Three different atoms in a one-dimensional trap

Atoms A, B and C of masses 3, 1 and 3 move on a continuous line, each in a harmonic trap with ħ = ω = 1. Pairs repel by gδ(x − x′), with g(AB) = 3, g(AC) = 1 and g(BC) = 10. E is the lowest level of odd parity of the internal motion, without the centre of mass's ½.

Bounds are rounded outwards (lower ones down, upper ones up). Gaps come from the printed numbers.

In mass-scaled coordinates this is a plane oscillator, where a pair of reduced mass μ makes a δ line of strength γ = g√μ: 3√(3/4) = 2.5981 for AB, 1√(3/2) = 1.2247 for AC and 10√(3/4) = 8.6603 for BC. Each ordering fills a wedge of angle φ, with cos²φ = (3/4) × (3/2)/3² = 1/8 (69.295°) for BAC, cos²φ = (3/4) × (3/4)/1² = 9/16 (41.410°) for ABC and cos²φ = (3/2) × (3/4)/3² = 1/8 (69.295°) for ACB. Free levels are 2, 2, 4, 4, 4, 4, 6, 6, …, and hard cores on all three pairs give 1 + 180°/69.295° in BAC, so 2 ≤ E ≤ 3.598.

In the free states with (1, 0) and (0, 1) quanta along and across AB, √π V = 2.5981 × [[1, 0], [0, 0]] + 1.2247 × [[1/8, 0.3307], [0.3307, 7/8]] + 8.6603 × [[9/16, −0.4961], [−0.4961, 7/16]] ≈ [[7.623, −3.891], [−3.891, 4.860]], with eigenvalues 2.113 and 10.370, so first order estimates 2 + 2.113/√π = 3.192.

Weinstein weakens each line by letting it act on only n Hermite modes. With G their free resolvent, each negative eigenvalue of 1/γ + G(ε) is a level lifted above ε. Take ε = 2.7 and the mode x exp(−x²/2), which leaves 1.2 for the motion across. On one line G = Γ(−0.35)/2Γ(0.15) = −0.3180. Between lines whose directions differ by θ, √π G = Σⱼ C(2j, j) 4⁻ʲ cos²ʲ⁻¹θ (cos²θ − 2j sin²θ)/(2j + 2 − ε):
AB and AC, θ = 69.295°: √(1/8) × [−1/0.7 − (13/16)/1.3 − (81/512)/3.3 − (205/8192)/5.3 − 0.00367/7.3 + …], so the whole series gives G = −0.4202
AB and BC, θ = 41.410°: √(9/16) × [−1/0.7 − (5/32)/1.3 − (513/2048)/3.3 − 0.204/5.3 − 0.143/7.3 + …], so G = −0.7211
AC and BC, θ = 180° − 69.295°: −√(1/8) × [−1/0.7 − (13/16)/1.3 − (81/512)/3.3 − (205/8192)/5.3 − 0.00367/7.3 + …], so G = 0.4202.
On AB, AC and BC, 1/γ + G = [[0.3849 − 0.3180, −0.4202, −0.7211], [−0.4202, 0.8165 − 0.3180, 0.4202], [−0.7211, 0.4202, 0.1155 − 0.3180]], with eigenvalues −0.804, −0.013 and 1.18. Of two free levels under 2.7, none can stay, so E ≥ 2.7. At 2.75, [[0.131, −0.406, −0.684], [−0.406, 0.563, 0.406], [−0.684, 0.406, −0.138]] lifts one of two, too few.

Rayleigh–Ritz with polynomials in each wedge's polar coordinates gives upper bounds. Gaps are relative to the shift from 2, about 0.715.
n | trial functions | lower | upper | gap | time
1 | 6 | 2.70 | 2.85 | 21% | 90 ms
2 | 18 | 2.7143 | 2.7164 | 0.29% | 0.11 s
4 | 60 | 2.71497 | 2.71511 | 0.020% | 0.13 s
8 | 126 | 2.715072 | 2.715095 | 0.0032% | 0.19 s
16 | 270 | 2.7150895 | 2.7150937 | 0.00059% | 0.39 s
32 | 432 | 2.71509280 | 2.71509365 | 0.00012% | 1.0 s
So 2.71509280 ≤ E ≤ 2.71509365. Eight modes give 2.338 without AB (whose trial ⟨V⟩ is 0.084), 2.192 without AC (whose trial ⟨V⟩ is 0.332) and 2.315 without BC (whose trial ⟨V⟩ is 0.013).

The same methods enclose the other low levels of this symmetry.
level | free | bounds (lower at n = 8) | all cores hard
second | 2 | [3.379453, 3.379504] | 1 + 180°/69.295° ≈ 3.598 in ACB
third | 4 | [4.628348, 4.628392] | 1 + 180°/41.410° ≈ 5.347 in ABC
fourth | 4 | [4.648109, 4.648140] | 3 + 180°/69.295° ≈ 5.598 in BAC
fifth | 4 | [5.181167, 5.181171] | 3 + 180°/69.295° ≈ 5.598 in ACB
sixth | 4 | [5.34248, 5.34270] | 1 + 360°/69.295° ≈ 6.195 in BAC

Scaling all couplings:
g(AB), g(AC), g(BC) | lower at n = 16 | upper
0.3, 0.1, 1 | 2.1114240 | 2.1114241
1.5, 0.5, 5 | 2.4460007 | 2.4460022
6, 2, 20 | 3.0142420 | 3.0142498
30, 10, 100 | 3.453300 | 3.453315